Is there a bond in the 11nσ state of LiHe⁴⁺?

An electron in ℝ³ has H = −½Δ − 3/r_A − 2/r_B in atomic units, with A and B fixed R apart. In ξ = (r_A+r_B)/R and η = (r_B−r_A)/R, the level that becomes 11n in the united atom, 11nσ, has axial angular momentum m = 0, no node in ξ and 10 nodes in η. With its energy E(R), does W = E + 6/R have a well, or dip under its limit at infinite R?

Bounds are rounded outwards (lower ones down, upper ones up), with the well's depth rounded down and distances after "good to" up. The percentage comes from the printed numbers.

The levels 1sσ, 2pσ, … differ only in η nodes and never cross. At large R the first 10 go to A's n = 1 to 6 and B's n = 1 to 4, so 11nσ ends at −9/98 on A, with n = 7 and parabolic numbers n₁ = 0, n₂ = 6. There W ≈ −9/98 + 4/R − 42/R² − 2744/(3R³) (uncertified), which repels at long range through the charges 2 and 2 of the fragments.

With E = −2p²/R², 2r_Ar_B(H−E) is the sum of X = −∂(ξ²−1)∂ + p²(ξ²−1) − 5Rξ on ξ > 1 and Y = −∂(1−η²)∂ + p²(1−η²) − Rη on |η| < 1. X's lowest eigenvalue α and Y's eleventh β grow with p and cancel at the level, so 11nσ lies above a trial energy exactly when α + β > 0 there. On Laguerre and Legendre series, X and Y are diagonal plus a sum of squares. Dropping the squares beyond a cut gives exact floors under α and β, and zeroing the coefficients beyond it gives ceilings.
An uncertified scan of the curve suggests three distances, and their energies the trial value W = −0.0509, where p² = 3R + 0.02545R²:
R = 55, p² ≈ 241.99: α ≥ −253.1 and β ≥ 253.8, so α + β ≥ 0.7.
R = 60, p² ≈ 271.62: α ≤ −276.4 and β ≤ 276.3, so α + β ≤ −0.1.
R = 65, p² ≈ 302.53: α ≥ −299.84 and β ≥ 299.90, so α + β ≥ 0.06.
So W is under −0.0509 at 60 but above it at 55 and 65, and has a minimum between. Shorter cuts at N Laguerre and L Legendre terms show how many that takes:
N | L | W(55) ≥ | W(60) ≤ | W(65) ≥ | well? | time
2 | 14 | −0.11506 | −0.04114 | −0.23773 | undecided | 10 ms
2 | 16 | −0.07895 | −0.04808 | −0.12633 | undecided | 20 ms
2 | 18 | −0.05569 | −0.05018 | −0.08034 | undecided | 20 ms
3 | 20 | −0.05066 | −0.05085 | −0.05192 | undecided | 10 ms
3 | 23 | −0.05027 | −0.05098 | −0.05090 | yes | 10 ms
4 | 26 | −0.05024 | −0.05098 | −0.05086 | yes | 20 ms

Closer triples narrow it. W(61) is at least 3.7×10⁻⁶ under W(60) and 1.8×10⁻⁵ under W(62). W(60.6) is at least 6.7×10⁻⁷ under W(60.4) and 3.8×10⁻⁷ under W(60.8). W(60.62) is at least 8.0×10⁻⁹ under W(60.6) and 2.3×10⁻⁹ under W(60.64). So a minimum lies within 0.02 of 60.62, where W ≤ −0.050994.

Here are more enclosures along 11nσ. The kinetic energy T, and W's slope, which the virial theorem gives as −(W+T)/R from unrounded values, are uncertified.
R | E | W + 9/98 | T | slope
36 | [−0.1680, −0.1679] | [0.0905, 0.0907] | 0.233 | −0.0064
49 | [−0.16807, −0.16806] | [0.04621, 0.04623] | 0.110 | −0.0013
61 | [−0.14936, −0.14935] | [0.04083, 0.04085] | 0.0504 | 9.1×10⁻⁶
68.6 | [−0.13824, −0.13823] | [0.04106, 0.04108] | 0.0508 | 2×10⁻⁷
76 | [−0.13022, −0.13021] | [0.04056, 0.04058] | 0.0611 | −0.00013
97 | [−0.11841, −0.11840] | [0.03528, 0.03530] | 0.0835 | −0.00028
150 | [−0.1074, −0.1073] | [0.0244, 0.0246] | 0.0892 | −0.00015

To cover the gaps between these points, note that the product RE falls as R grows, with slope −T. So a floor under E at R keeps W ≥ −0.0512 inwards as far as (RE + 6)/(−0.0512):
E(68.6) ≥ −0.13824 gives RW ≥ −3.483264, good to 68.04.
E(68.04) ≥ −0.13896 gives RW ≥ −3.4548384, good to 67.48.
E(67.48) ≥ −0.1397 gives RW ≥ −3.426956, good to 66.94.
E(66.94) ≥ −0.14043 gives RW ≥ −3.4003842, good to 66.42.
E(66.42) ≥ −0.14115 gives RW ≥ −3.375183, good to 65.93.
E(65.93) ≥ −0.14183 gives RW ≥ −3.3508519, good to 65.45.
E(65.45) ≥ −0.14252 gives RW ≥ −3.327934, good to 65.
E(65) ≥ −0.14317 gives RW ≥ −3.30605, good to 64.58.
E(64.58) ≥ −0.14379 gives RW ≥ −3.2859582, good to 64.18.
E(64.18) ≥ −0.14438 gives RW ≥ −3.2663084, good to 63.8.
In all, 44 steps reach 0, the shortest 0.23 long at R = 61.0. W ≥ −0.05103 takes 121 steps (1.7 s). W ≥ −0.051 takes 310 steps (4.2 s).

So the least W for R ≤ 68.6 is in [−0.051, −0.050994], a gap of 2.7% of the depth 0.000222 that comes next. Leaving the well outwards costs at least 0.000222 hartree, as W(68.6) ≥ −0.050772. Its bottom is at least 0.040 above −9/98, so this well is only metastable.